A spin-4 Bose gas with collision energies 1, 0, 0, 6, 6: bounds for all particle numbers

N bosons of spin f = 4 share one spatial mode, so each has 9 states. With n_F the number of pairs of total spin F = 0, 2, 4, 6, 8,
H = n₀ + 6 n₆ + 6 n₈.
Bound the ground-state energy E_N for every N, and the energy per pair e = lim 2E_N/N².

Bounds are rounded outwards (lower ones down, upper ones up), and the certificate's constant and x_F terms down. Gaps and percentages come from the printed numbers.

The energy per pair is linear in the fractions x_F of pairs with each F, and any condensate bounds it from above. In one Zeeman state the x_F are squared Clebsch–Gordan coefficients, and the energies are about 6 for |4⟩, 6 for |3⟩, 4.112 for |2⟩, 3.622 for |1⟩ and 3.608 for |0⟩. The lowest has x = (1/9, 100/693, 162/1001, 20/99, 490/1287). Among all superpositions of two Zeeman states, the following have the two lowest interior minima. The state √p |4⟩ + √(1 − p) |−2⟩ has 6 p² + (588/143) (1 − p)² + (428/143) p(1 − p), which is 229354/72787 ≤ 3.152 at p = 187/509. The state √p |4⟩ + √(1 − p) |−4⟩ has 6 p² + 6 (1 − p)² + (824/1287) p(1 − p), which is 4067/1287 ≤ 3.161 at p = 1/2. Varying all 9 amplitudes gives e ≤ 3.129, with x ≈ (0.0026, 0.0758, 0.4006, 0.1993, 0.3217).

For k = 1, …, 8, the rank-k multipole's square, N + 2 Σ R_k(F) n_F with the 6j symbol R_k(F) = 9{4 4 F; 4 4 k}, isn't negative. So G_k = Σ R_k(F) x_F ≥ −1/(N − 1), which tends to 0. Minimizing over the x_F under such conditions bounds e from below. Start from e ≥ 0 at x₂ = 1, and each time impose the violated one that gains most. Bounds come from the unrounded minima.
1. G₁ = (−20 x₀ − 17 x₂ − 10 x₄ + x₆ + 16 x₈)/20 is −0.85 there. Imposing G₁ ≥ 0 gives e ≥ 2.307, at x₄ = 8/13 and x₈ = 5/13. In its place, G₄ (which was −0.15) would give 0.129, G₃ (which was −0.22) would give no gain and G₆ (which was −0.51) would give no gain.
2. G₅ = (−572 x₀ + 247 x₂ − 166 x₄ + 241 x₆ + 16 x₈)/572 is −0.168 there. Imposing G₅ ≥ 0 gives e ≥ 2.643, at x₂ = 16/77, x₄ = 32/91 and x₈ = 63/143. In its place, G₄ (which was −0.11) would give 2.565.
3. G₄ = (2002 x₀ − 299 x₂ − 467 x₄ + 721 x₆ + 196 x₈)/2002 is −0.0699 there. Imposing G₄ ≥ 0 gives e ≥ 2.854, at x₀ ≈ 0.047, x₂ ≈ 0.242, x₄ ≈ 0.243 and x₈ ≈ 0.468.
All 8 now hold. As Σ x_F = 1,
x₀ + 6 x₆ + 6 x₈ ≥ 2.8541 + 3.516 G₁ + 1.354 G₅ + 3.015 G₄ + 1.3137 x₆,
so for every N, 2.8541 N(N − 1) − 7.885 N ≤ 2E_N ≤ 3.129 N(N − 1). This certificate is rounded.

Unrounded, the best condensate has G₁ ≈ 0, G₂ ≈ 0.048, G₃ ≈ 0.22, G₄ ≈ 0.0011, G₅ ≈ 0.0068, G₆ ≈ 0.15, G₇ ≈ 0.18, G₈ ≈ 0.082. With its energy rounded up to 3.129, the excess of 0.2749 over 2.8541 comes from the certificate's terms (multiplier times value in the unrounded state), led by 1.3137·0.199 for x₆ (95%) and 1.354·0.00683 for G₅ (3%).

Any q of the bosons have at least the q-particle ground energy, so that energy per pair also bounds e. It can be taken for the plain H, or after subtracting the best multiples of the G_k.
q | levels | e ≥, plain | e ≥, with G_k | gap | time
2 | 5 | 0.000 | 2.854 | 31% | <1 ms
3 | 13 | 0.000 | 2.854 | 31% | 0.1 s
4 | 33 | 1.555 | 2.874 | 29% | 0.3 s
6 | 151 | 1.884 | 2.899 | 26% | 0.6 s
8 | 526 | 2.348 | 2.920 | 23% | 2 s
Gaps are shares of 181/45 − 3.129, the gain over the mean pair energy. So 2.920 ≤ e ≤ 3.129, with the lower bound from the row q = 8, whose own certificate isn't printed. With the energy capped at that upper bound, the linear program proves that the optimal condensate has x₀ ≤ 0.109 and a spin per boson, √(20 G₁), of at most 1.26.

At finite N, the bounds on E_N are:
N | ≥ (same certificate) | ≥ (linear program at this N) | ≤ (diagonalization) | ≤ (condensate)
6 | 19.1 | 21.2 | 28.3 | 47.0
8 | 48.3 | 49.5 | 65.8 | 87.7
9 | 67.2 | 67.5 | 84.9 | 112.7
12 | 141.0 | 141.0 | 169.7 | 206.6
16 | 279.4 | 279.4 | 329.6 | 375.5